13 repelling beads joined by 18 springs

Classical beads a to m move in three dimensions. Each of the springs ab, bc, cd, cf, ci, de, dj, dk, ef, ej, ek, fg, fi, gh, ij, il, jk, lm has the energy r²/2, and each of the 78 pairs of beads adds 1/r³, r being their distance. Springs can cross. Enclose the lowest energy E₀.

Bounds are rounded outwards (lower ones down, upper ones up), the best c down, and energies in other dimensions up. Gaps come from the printed bounds.

For any w > 0, 1/r³ ≥ m(w) − wr²/2 with m = (5/2)(w/3)^(3/5), and equality at w = 3/r⁵. Giving each pair a weight w leaves Σ m(w) plus a quadratic form in the positions, with the matrix Ω = L − L(w), where L is the springs' graph Laplacian and L(w) that of the weights. So Ω ⪰ 0 proves E₀ ≥ Σ m(w).

Equal weights. The degrees are 1, 2, 4, 4, 4, 4, 2, 1, 4, 4, 3, 2, 1, and det(λ − L) = λ(λ⁴ − 10λ³ + 33λ² − 40λ + 13)(λ⁴ − 13λ³ + 54λ² − 76λ + 19)². Its lowest nonzero root, 0.3155, must cover the eigenvalue 13w of L(w), so w = 0.02426 (rounded down) and E₀ ≥ 10.83.

Paths. There are 18, 21, 21, 15, 3 pairs at graph distances D = 1, 2, 3, 4, 5. Try w = c/D⁵. By Cauchy–Schwarz a pair's r² is at most D times the sum of r² along a shortest path, so it loads each spring there by c/D⁴, shared equally among such paths. The loads, divided by c, are
bc fg il: 1 + 4/16 + 8/81 + 7/256 + 2/625 = 1.3793
cd ef ij: 1 + 4/16 + 4/81 + 3/256 = 1.3111
cf ci fi: 1 + 3/16 + 4/81 + 3/256 + 1/625 = 1.2502
ab gh lm: 1 + 1/16 + 3/81 + 5/256 + 2/625 = 1.1223
de dj dk ej ek jk: 1 + 1/16 + 1/81 + 1/256 = 1.0788
Loads up to 1 keep Ω ⪰ 0, so c ≈ 0.7250. The unrounded c gives m ≈ 1.0663, 0.1333, 0.0395, 0.0167, 0.0085 and E₀ ≥ 23.09. Testing Ω directly allows c = 0.8046, for 24.58.

Free weights. E is convex in the Gram matrix of the beads, so its minimum in 12 dimensions is easy to find, and its unrounded distances give the best w, here rounded down.
pairs | D | r | w | m
ab gh lm | 1 | 1.277 | 0.883 | 1.2002
bc fg il | 1 | 1.359 | 0.646 | 0.9950
cd ef ij | 1 | 1.382 | 0.594 | 0.9461
cf ci fi | 1 | 1.348 | 0.674 | 1.0206
de dj ej | 1 | 1.271 | 0.905 | 1.2180
dk ek jk | 1 | 1.268 | 0.915 | 1.2261
ac fh im | 2 | 2.636 | 0.0235 | 0.1362
bd eg jl | 2 | 2.394 | 0.0381 | 0.1821
bf bi cg cl fl gi | 2 | 2.533 | 0.0287 | 0.1536
ce cj df di ei fj | 2 | 1.903 | 0.12 | 0.3624
ck fk ik | 2 | 2.538 | 0.0284 | 0.1526
ad eh jm | 3 | 3.550 | 0.00531 | 0.0558
af ai ch cm fm hi | 3 | 3.761 | 0.00398 | 0.0469
be bj dg dl el gj | 3 | 3.168 | 0.00939 | 0.0786
bg bl gl | 3 | 3.391 | 0.00669 | 0.0641
bk gk kl | 3 | 3.659 | 0.00457 | 0.0510
ae aj dh dm em hj | 4 | 4.403 | 0.00181 | 0.0293
ag al bh bm gm hl | 4 | 4.442 | 0.00173 | 0.0285
ak hk km | 4 | 4.813 | 0.00116 | 0.0224
ah am hm | 5 | 5.338 | 0.000692 | 0.0164
Ω has the diagonal 0.071, 0.335, 1.055, 0.375, 0.375, 1.055, 0.335, 0.071, 1.055, 0.375, 0.153, 0.335, 0.071, and exact elimination finds only the positive pivots 0.07, 0.141, 0.345, 0.09, 0.302, 0.497, 0.163, 0.001, 0.08, 0.173, 0.003, 0.005. So E₀ ≥ 26.055. Weights of 14 digits (0.02 s) give 26.069216, and with the best of 150 descents in 3D,
26.069216 ≤ E₀ ≤ 26.069217.

Relative to the upper bound, the gap is 58% with equal weights, 11% with paths, 5.7% with the best c and under 0.0001% with free weights. The relaxed optimum spans 3 dimensions (numerically), with Σx² = 21.7, 21.7, 17.8 along its principal axes. The best energies found in 1D (66.2671) and in 2D (28.0908) obey the same bound.